Temple and Schur bounds for Fe₅ as a centred tetrahedron

Sites 1, 2, 3, 4 are Fe³⁺ (s = 5/2); site 5 is Fe²⁺ (s = 2). H = Σ J Sᵢ·Sⱼ over 10 bonds (model values, cm⁻¹):
J = 20 on 1–3, 1–4, 2–3, 2–4, 3–4
J = 15 on 1–2
J = 7 on 2–5
J = 6 on 1–5, 3–5, 4–5
Bound E(S), the lowest energy of total spin S, and find the ground state's spin.

Bounds are rounded outwards (lower ones down, upper ones up), and the squared elements w and the terms of Schur's sum are rounded up. Errors and differences come from the printed numbers.

With S(…) summing spins, H is H₀ = 15 S₁·S₂ + 20 S(1,2)·S₄ + 20 S(1,2,4)·S₃ + 6 S(1,2,3,4)·S₅ plus V = S₂·S₅. If S(1,2), S(1,2,4) and S(1,2,3,4) have spins a, b and c, H₀ has Kambe's levels ε = −2.5 a(a+1) + 7 c(c+1) + 3 S(S+1) − 324.25. Also S₂·S₅ ≥ −2×(5/2 + 1) = −7.

By Weyl, a sector's nth level is at least its nth ε − 7; ρ is this bound for n = 2. Its first Kambe state has ⟨H⟩ = η ≥ E, where each bond of V adds J × projection factors × the dot product of the groups it joins. V's squared elements w to other states follow from 6j symbols, and only nonzero ones are listed. Temple gives E ≥ η − Σw/(ρ − η) if η < ρ. The Schur complement gives E ≥ L if L < ρ and Σ w/(ε − 7 − L) ≤ η − L.

S = 2, 90 multiplets: (a, b, c) = (5, 5/2, 0) at ε = −381.25, (5, 5/2, 1) at −367.25, (5, 7/2, 1) at −367.25, (4, 5/2, 0) at −356.25, …
  η = −381.25 + 0 = −381.25, and ρ = −374.25.
  To (5, 5/2, 1) at −367.25: w < 12.858
  To (5, 7/2, 1) at −367.25: w < 2.1429
  To (4, 3/2, 1) at −342.25: w < 2.0371
  To (4, 5/2, 1) at −342.25: w < 0.43651
  To (4, 7/2, 1) at −342.25: w < 0.026456
  Temple: E ≥ −381.25 − 17.500966/7 ≥ −383.76.
  Schur: L = −383.04 works, as 12.858/8.79 + 2.1429/8.79 + 2.0371/33.79 + 0.43651/33.79 + 0.026456/33.79 ≤ 1.4628 + 0.2438 + 0.0603 + 0.013 + 0.0008 = 1.7807 ≤ 1.79.

S = 1, 60 multiplets: (a, b, c) = (5, 5/2, 1) at ε = −379.25, (5, 7/2, 1) at −379.25, (4, 3/2, 1) at −354.25, (4, 5/2, 1) at −354.25, …
  η = −379.25 + 1×(3/7)×(−3) = −10655/28, between −380.536 and −380.535. The lowest ε is degenerate, so Weyl's E ≥ −386.25 stands.

Diagonalization certifies −382.35172 ≤ E(2) ≤ −382.35171. Errors from that upper end, relative to η − E ≈ −381.25 + 382.35171 = 1.10171, with Schur and Ritz keeping the lowest Kambe states exactly:
  Weyl: ≥ −388.25 (535%)
  Temple: ≥ −383.76 (128%)
  1 state: ≥ −383.04 (62%), ≤ −381.25 (100%)
  3 states: ≥ −382.372 (1.8%), ≤ −382.265 (7.9%)
  7 states: ≥ −382.3543 (0.24%), ≤ −382.334 (1.6%)
  10 states: ≥ −382.35199 (0.025%), ≤ −382.3494 (0.21%)
  19 states: ≥ −382.35173 (<0.01%), ≤ −382.35158 (0.012%)
Second-order perturbation theory, −381.25 − 12.858/14 − 2.1429/14 − 2.0371/39 − 0.43651/39 − 0.026456/39 ≈ −382.386, is too low by 3.1% of η − E.

For other spins Weyl gives E(0) ≥ −364.25 from (5, 5/2, 2), E(3) ≥ −356.25 from (5, 5/2, 1), E(4) ≥ −304.25 from (5, 5/2, 2), and no less for the rest. That leaves S = 1 and 2 open. With every sector diagonalized, E(1) ≤ −383.936 and any other spin has E ≥ −382.35172, so 1 is lowest, by at least 1.58428 cm⁻¹.